Weighted clusters for the spin-1/2 Heisenberg model on the J₁–J₂ body-centred cubic lattice, J = (1, 0.5)

Spins 1/2 sit on the infinite J₁–J₂ body-centred cubic lattice. Its 3D cell has one site (A), and A(1,0,0) is A shifted by (1,0,0) cells. Each cell's seven bonds form two symmetry classes:
class 1, J₁ = 1: A–A(1,0,0), A–A(0,1,0), A–A(0,0,1), A–A(1,1,1) (first neighbours, making a connected net)
class 2, J₂ = 0.5: A–A(1,1,0), A–A(1,0,1), A–A(0,1,1) (second neighbours, making separate nets)
H = Σ J Sᵢ·Sⱼ counts each bond once, with ħ = 1. Bound the ground-state energy per site, e.

Bounds are rounded outwards (lower ones down, upper ones up), and a tiny safety margin can shift even round values. Gaps and percentages come from the printed numbers.

Let c₁, c₂ be the means of ⟨S·S⟩ over each class. Then e = 4c₁ + 1.5 c₂. Adding angular momenta shows 8c₁ ≥ −5/2 on an eight-arm star and 6c₁ + 3c₂ ≥ −7/4 on a triangular bipyramid (A, A(1,0,0), A(0,−1,−1), A(0,−1,0), A(0,0,−1)). Multiplying by 0.125 and 0.5 and summing gives e ≥ −1.1875.

Any state bounds e from above. These repeat a unit along the given cell vectors, perhaps with commuting or disjoint gates on top, so that interval arithmetic can evaluate them on the infinite lattice.
optimized unit | repeated by | e ≤
two unentangled spins | (1,1,0) (1,0,1) (0,1,1) | −0.625 + 10⁻⁶
two spins with 14 commuting gates exp(−iθSᶻSᶻ), one a bond, in local axes | (1,1,0) (1,0,1) (0,1,1) | −0.7881
one 8-site cluster | (2,2,2) (1,0,−1) (0,2,0) | −0.7137
one 8-site cluster joined by two 4-site gates | (2,2,2) (1,0,−1) (0,2,0) | −0.7615

For Anderson's cluster bound, spread one cell's total couplings, 4 for c₁ and 1.5 for c₂, over the matching terms in a cluster, to make an operator W. Averaged over its symmetry copies, ⟨W⟩ = e in the ground state, so e ≥ λ for its lowest eigenvalue λ. The weights can be tuned, and other terms added with weights that cancel over equivalent places, since neither changes that average. These are six of 50 clusters tried with tuned weights, each the best trade-off of bound and simplicity in its size range, except IV, picked as a weaker contrast:
I, A with four of its 14 neighbours: A, A(−1,0,0), A(0,1,0), A(0,0,1), A(−1,−1,−1)
II, a triangle with five of its 25 neighbours: A, A(1,0,0), A(0,0,−1), A(1,0,−1), A(1,1,0), A(0,−1,−1), A(1,0,1), A(−1,0,−1)
III, a class-2 square with six of its 34 neighbours and one further site: A, A(1,1,0), A(1,0,−1), A(0,−1,−1), A(0,0,−1), A(1,0,0), A(−1,0,−2), A(−1,0,−1), A(0,1,−1), A(0,0,−2), A(−1,−1,−2)
IV, a class-2 bond with ten of its 22 neighbours: A, A(1,1,0), A(−1,−1,0), A(2,2,0), A(−1,0,0), A(0,−1,0), A(0,0,1), A(2,1,0), A(1,2,0), A(1,1,−1), A(−1,−1,−1), A(2,2,1)
V, a class-2 square with nine of its 34 neighbours: A, A(1,1,0), A(1,0,−1), A(0,−1,−1), A(0,0,−1), A(0,1,0), A(1,1,−1), A(−1,−1,−1), A(0,−1,−2), A(−1,0,−1), A(0,1,−1), A(0,0,−2), A(−1,−1,−2)
VI, A with its 14 neighbours: A, A(1,1,0), A(−1,−1,0), A(1,0,1), A(−1,0,−1), A(0,1,1), A(0,−1,−1), A(1,0,0), A(−1,0,0), A(0,1,0), A(0,−1,0), A(0,0,1), A(0,0,−1), A(1,1,1), A(−1,−1,−1)

The table has certified lower bounds on e, with the number of free weights in brackets. The gap is from a row's best bound to the best trial state's energy, relative to that energy's magnitude, 0.7881.
cluster | sites | bonds by class | equal weights | tuned weights | added pair terms | added four-site terms | gap | seconds
I | 5 | 4+3 | −1.6251 | −1.2580 (1) | none free | none free | 60% | <0.1
II | 8 | 10+7 | −1.1990 | −1.0360 (6) | −1.0233 (8) | −1.0227 (25) | 30% | 0.3
III | 11 | 16+14 | −1.0669 | −0.9022 (3) | −0.8909 (4) | −0.8833 (27) | 12% | 1
IV | 12 | 16+11 | −1.2115 | −1.0842 (3) | −1.0804 (4) | −1.0792 (6) | 37% | 1
V | 13 | 24+16 | −1.0436 | −0.8894 (3) | −0.8868 (5) | −0.8825 (66) | 12% | 31
VI | 15 | 32+18 | −1.0280 | −0.8857 (2) | −0.8857 (3) | not run | 12% | 5
On V, tuned weights close 60% of the gap from −1.0436, added pair terms 1.0% and added four-site terms 1.7%. The 11 sites of III beat the 12 of IV by 0.1959.

Number the sites of V from 1 to 13. Each row's terms share its weight evenly.
for | terms | equal weight | mean in a ground state of that W | tuned weight
c₁ | 1–5, 2–5, 3–5, 4–5, 5–10, 5–11, 5–12, 5–13 | 4/3 | −0.226 | 3.46
c₁ | 1–6, 1–8, 2–6, 2–7, 3–7, 3–9, 4–8, 4–9, 6–10, 6–11, 7–11, 7–12, 8–10, 8–13, 9–12, 9–13 | 8/3 | −0.299 | 0.54
c₂ | 1–2, 1–4, 2–3, 3–4, 10–11, 10–13, 11–12, 12–13 | 0.75 | −0.026 | 0.42
c₂ | 1–10, 2–11, 3–12, 4–13 | 0.375 | −0.0001 | 0.56
c₂ | 5–6, 5–7, 5–8, 5–9 | 0.375 | 0.202 | 0.52
Equal weights let c₂ be −0.026 on 1–2 but 0.202 on the equivalent 5–6. Tuning gives these two terms the weights 0.053 and 0.13, and both means become 0.185 in a mixture of the tuned W's lowest states. For total Sᶻ = 3/2, 5/2, 7/2, 9/2, 11/2, W's lowest levels are −0.8894, −0.8894, −0.8894, −0.8724, −0.8143, and no other sector goes below the least of them. With these rounded weights, interval Cholesky factorization proves W ≥ −0.8895, so e ≥ −0.8895. The table's −0.8894 comes from a separate certificate, with the weights tuned to seven decimals.

That optimum still tells apart operators that the lattice makes equivalent. Added terms equalize the set below.
added terms | mean beforehand | weight
S·S on 1–3, 2–4, 10–12, 11–13 | 0.229 | −0.422
S·S on 1–11, 1–13, 2–10, 2–12, 3–11, 3–13, 4–10, 4–12 | 0.239 | 0.451
S·S on 6–7, 6–8, 7–9, 8–9 | 0.231 | −0.029
The five earlier weights are now 3.467, 0.533, 0.54, 0.459, 0.501. With this rounding, W ≥ −0.8869, so e ≥ −0.8869, a gain of 0.0026. The table's −0.8868 comes from a separate certificate, with the weights tuned to seven decimals.

The best lower bound is the table's entry for V with added four-site terms, whose certificate isn't printed. So −0.8825 ≤ e ≤ −0.7881, which is 0.1631 to 0.2575 below the unentangled state's −0.625.
uncertified mean | optimum of cluster V | best trial state | difference × coefficient in e
c₁ | −0.3020 | −0.2814 | 0.0824
c₂ | 0.2171 | 0.2249 | 0.0117
The last column adds up to 0.0941, which differs from cluster V's gap of 0.0944 owing to rounding.

Retuning cluster V, without added terms, at other values of J₂ gives these bounds, beside its uncertified means:
J₂ | e ≥ | c₁ | c₂
−0.1 | −1.3251 | −0.31 | 0.25
0.1 | −1.1751 | −0.31 | 0.25
0.3 | −1.0251 | −0.31 | 0.25
0.7 | −0.8382 | −0.07 | −0.27
0.9 | −1.0419 | −0.02 | −0.36
1.3 | −1.4810 | −0.01 | −0.37
Used as a trial state at another J₂, the original ground state has energy e + (3c₂)(J₂ − 0.5), which can't be below that row's bound. Since e ≤ −0.7881, J₂ = 0.7 gives c₂ ≥ (−0.8382 + 0.7881)/0.6 ≥ −0.084.